Where are the electrons of Fr³⁺?

The francium ion Fr³⁺ has 84 electrons and a fixed nucleus, with H = Σᵢ(−½∇ᵢ² − 87/rᵢ) + W (continuum, nonrelativistic, atomic units), where W sums 1/rᵢⱼ over 3486 pairs. Let n count the electrons within R of the nucleus. Bound ⟨n⟩ in an exact ground state, of energy E, for R = 0.023, 0.079, 0.21, 0.62 and 2.7 bohr.

Bounds are rounded outwards (lower ones down, upper ones up). The gap and percentages come from the printed numbers.

The Hartree–Fock determinant [Xe] 4f¹⁴ 5d¹⁰ 6s² 6p⁴ ³P gives E ≤ −22473. So for any number t, a lower bound L on H + tn gives, in the ground state, t⟨n⟩ ≥ L − E ≥ L + 22473. Smearing the 84 electrons to Gaussians of width s lowers their repulsion, and their difference from a screening charge (charges q shaped like exp(−r²/a²)) has a positive Coulomb energy. Dropping that square gives Onsager's inequality W ≥ Σᵢu(rᵢ) − D, with u(r) = maxₛ[Σq erf(r/√(a² + s²))/r − 1/(√(2π)s)] and D = ΣΣqq′/√(π(a² + a′²)). That leaves independent electrons, whose lowest levels we add up. At t = 0, (q, a) = (3.9, 0.025), (15.5, 0.092), (36.8, 0.29), (26.5, 0.89) gives D ≤ 8674.18 (the unrounded sum of self-energies near 243, 1042, 1863, 315 and cross terms near 715, 556, 131, 2116, 518, 1176). At a few radii, with one term for each Gaussian and the smeared electron's self-energy last, adding the terms as rounded:

r | best s | u(r) | screened charge 87 − ru
0.01 | 0.013 | 150 + 188 + 143 + 34 − 31 = 484 | 82.2
0.03 | 0.017 | 109 + 181 + 142 + 34 − 23 = 443 | 73.7
0.1 | 0.036 | 39.0 + 131.4 + 136.7 + 33.4 − 11.1 = 329.4 | 54.1
0.3 | 0.086 | 13.0 + 51.6 + 102.9 + 32.2 − 4.6 = 195.1 | 28.5
1 | 0.31 | 3.90 + 15.50 + 36.77 + 22.96 − 1.29 = 77.84 | 9.2
3 | 1.2 | 1.30 + 5.16 + 12.26 + 8.79 − 0.33 = 27.18 | 5.5

Lower bounds on the filled levels of −½∇² − 87/r + u are 1s² −3316.00, 2s² −573.31, 2p⁶ −555.23, 3s² −143.75, 3p⁶ −134.64, 3d¹⁰ −117.18, 4s² −36.19, 4p⁶ −32.00, 4d¹⁰ −24.10, 4f¹⁴ −13.22, 5s² −8.63, 5p⁶ −7.04, 5d¹⁰ −4.28, 6s² −2.40, 6p⁴ −1.97, so E ≥ −14182.58 − 8674.18 ≥ −22857. That gap, 384 or 1.7% of the upper bound's size, gets divided by t, so t can't be small, while a large t distorts the atom.

The term tn is a barrier of radius R for t > 0, which bounds the count from below, and a well for t < 0, which bounds it from above. The screening is refitted each time. The table has the best t tried from a round series, and, if that gives information, a smaller and a larger one.

R | t | L | count
0.023 | 700 | −21520 | ≥ 1.3
0.023 | 1500 | −20143 | ≥ 1.5
0.023 | 3000 | −18070 | ≥ 1.4
0.023 | −700 | −24327 | ≤ 2.7
0.023 | −1500 | −26197 | ≤ 2.5
0.023 | −3000 | −30481 | ≤ 2.7
0.079 | 150 | −21418 | ≥ 7.0
0.079 | 300 | −20117 | ≥ 7.8
0.079 | 700 | −17512 | ≥ 7.0
0.079 | −150 | −24447 | ≤ 13.2
0.079 | −300 | −26215 | ≤ 12.5
0.079 | −700 | −31951 | ≤ 13.6
0.21 | 50 | −21507 | ≥ 19.3
0.21 | 100 | −20268 | ≥ 22.0
0.21 | 200 | −18312 | ≥ 20.8
0.21 | −50 | −24332 | ≤ 37.2
0.21 | −100 | −25980 | ≤ 35.1
0.21 | −200 | −29824 | ≤ 36.8
0.62 | 20 | −21697 | ≥ 38.8
0.62 | 50 | −20260 | ≥ 44.2
0.62 | 100 | −18596 | ≥ 38.7
0.62 | −20 | −24115 | ≤ 82.1
0.62 | −50 | −26273 | ≤ 76.0
0.62 | −100 | −30306 | ≤ 78.4
2.7 | 15 | −21750 | ≥ 48.2
2.7 | 30 | −20823 | ≥ 55.0
2.7 | 70 | −18782 | ≥ 52.7
2.7 | −700 | −81655 | ≤ 84.6 (no information)

For the barrier of height 50 and radius 0.62, (q, a) = (2.9, 0.021), (10.7, 0.072), (19.7, 0.18), (49.4, 0.9) gives D ≤ 6822.08 and, per electron, the lower bounds 1s² −3306.32, 2s² −564.48, 2p⁶ −546.64, 3s² −131.26, 3p⁶ −122.60, 3d¹⁰ −106.23, 4s² −16.29, 4p⁶ −13.35, 5s² −8.92, 4d¹⁰ −8.86, 5p⁶ −6.67, 4f¹⁴ −4.22, 6s² −2.52, 5d¹⁰ −2.39, 6p⁴ −2.06, so H + tn ≥ −13437.26 − 6822.08 ≥ −20260. Hence ⟨n⟩ ≥ (−20260 + 22473)/50 ≥ 44.2. Keeping the screening of t = 0 would give only 33.7.

For the well of depth 50 and radius 0.62, (q, a) = (3.7, 0.024), (16, 0.09), (36.1, 0.3), (28.3, 0.46) gives D ≤ 10534.43 and, per electron, the lower bounds 1s² −3331.34, 2s² −590.83, 2p⁶ −572.41, 3s² −164.94, 3p⁶ −155.54, 3d¹⁰ −137.34, 4s² −62.89, 4p⁶ −58.53, 4d¹⁰ −50.23, 4f¹⁴ −38.67, 5s² −17.29, 5p⁶ −15.08, 5d¹⁰ −11.39, 5g⁶ −10.45, so H + tn ≥ −15737.62 − 10534.43 ≥ −26273. Hence ⟨n⟩ ≤ (−26273 + 22473)/(−50) ≤ 76.0. Keeping the screening of t = 0 would give only 79.4.

Taking the best rows, and that the count lies between 0 and 84:

R | subshells with ⟨r⟩ < R | determinant's count | certified count | enclosed charge 87 − ⟨n⟩
0.023 | 1s | 2.0 | 1.5 to 2.5 | 84.5 to 85.5
0.079 | 1s 2s 2p | 10.0 | 7.8 to 12.5 | 74.5 to 79.2
0.21 | 1s 2s 2p 3s 3p 3d | 27.8 | 22.0 to 35.1 | 51.9 to 65.0
0.62 | 1s 2s 2p 3s 3p 3d 4s 4p 4d 4f | 59.9 | 44.2 to 76.0 | 11.0 to 42.8
2.7 | 1s 2s 2p 3s 3p 3d 4s 4p 4d 4f 5s 5p 5d 6s 6p | 83.0 | 55.0 to 84.0 | 3.0 to 32.0

The intervals span 50%, 47%, 47%, 53% and 35% of the determinant's counts. On average at most 29.0 electrons lie beyond 2.7 bohr.